Is there a gap in a qutrit chain with the moves 02 ↔ 10, 11 ↔ 12 and 20 ↔ 22?

Each site of an infinite chain has the states |0⟩, |1⟩, |2⟩, and H = Σhᵢ, where hᵢ acts on 2 consecutive sites as P₁ + P₂ + P₃ + P₄, with orthogonal projectors on
P₁: 3|02⟩ + 2|10⟩
P₂: 2|11⟩ − 3|12⟩
P₃: 2|20⟩ + |22⟩
P₄: |21⟩
Bound Δ, the infimum of the positive spectrum over all finite defects and domain walls between zero-energy states.

All bounds are rounded outwards (lower ones down, upper ones up). The percentage width comes from the printed bounds, as does the percentage after “at least”, which is rounded down.

Up to period 3, the repeating pattern on which no term acts is 0.

Upper bounds. H maps a finite defect in such patterns only to other shapes and positions of it, and any positive level among these is at least Δ. A search of hundreds of defects for low levels gave this example:
- …000 1 000… reaches more than 1000 shapes. Keeping 3, 10, 40, 200, 1000 of them, always adding the narrowest neighbour (widths up to 2, 3, 4, 6, 7), and minimizing ⟨H²⟩/⟨H⟩, which ignores zero modes, gives Δ ≤ 0.156, 0.1399, 0.1348, 0.13335, 0.13332.

On 3 sites, h₁+h₂ splits the strings on which it acts into connected classes:
002 010 (and 1 more with this spectrum): [[9,6], [6,4]]/13, eigenvalues 0, 1
the 10 strings connected to 020: eigenvalues 0.0478, 0.110, (13 − 3√13)/13, 0.545, …
021 101: [[22,6], [6,4]]/13, characteristic polynomial 13x² − 26x + 4, eigenvalues (13 − 3√13)/13, (13 + 3√13)/13
200 202 210 220 222: [[52,0,0,26,0], [0,97,30,0,26], [0,30,85,0,0], [26,0,0,65,26], [0,26,0,26,26]]/65, characteristic polynomial (x − 1)(1625x⁴ − 6500x³ + 8025x² − 3050x + 144), eigenvalues 0.0548, 0.590, 1, 1.41, …
201 221: [[4,2], [2,6]]/5, characteristic polynomial 5x² − 10x + 4, eigenvalues (5 − √5)/5, (5 + √5)/5
211 212: [[17,−6], [−6,22]]/13, eigenvalues 1, 2

Lower bounds. Let εₘ be the least nonzero level of m consecutive terms with open ends. Terms more than 1 apart commute, so their products are ≥ 0, and ‖h‖ ≤ 1. Squaring the block and adding its translates, as Knabe did, then gives Δ ≥ (mεₘ − 1)/(m − 1), which no length below makes positive. More flexibly, a semidefinite program makes Σᵢⱼhᵢhⱼ/(m − |i − j|) − γΣhᵢ/m + Y⊗1 − 1⊗Y ≥ 0 on the block, where Y acts on the excited states of m − 1 terms, within each class of strings that they connect. Over all translates Y cancels and only distant products are missing, so H² ≥ γH and Δ ≥ γ.
m | largest matrix | εₘ ≥ | in the class of | unknowns in Y | γ | seconds
2 | 10 | 0.0478 | 020 | 4 | fails (≈ −0.81) | 0.01
3 | 32 | 0.0478 | 0020 | 81 | 0.108 | 0.06
4 | 108 | 0.0478 | 00020 | 794 | 0.13255 | 0.6
5 | 324 | 0.0478 | 000020 | – | not run | 0.07

What mattered at m = 4. Each version of that inequality is limited by a worst block state (uncertified), whose products at distance 0, 1, … add up to about the best γ, in units of its energy. With Y = 0 it has ≈0, ≈0, 50, 50% of its energy on successive terms, whereas Y forces equal shares.
version | % of its energy in the leading parts of h | products by distance | γ
Y = 0 | P₂: 52, P₃: 26, P₁: 11, P₄: 11 | 1.000, −1.270, ≈0, ≈0 | none
no products beyond distance 1 | P₁: 49, P₃: 34, P₄: 14, P₂: 3 | 1.000, −1.009 | none
full | P₃: 59, P₁: 40, P₂: 1, the rest: <1 | 1.000, −0.910, 0.040, 0.003 | 0.13255

So 0.13255 ≤ Δ ≤ 0.13332, a width of 0.58% of the upper bound. The level ε₅ ≤ 0.0479, with ≈0, ≈0, ≈0, 50, 50% of its energy on successive terms, lies at least 63% below Δ: the ends put it inside the bulk gap.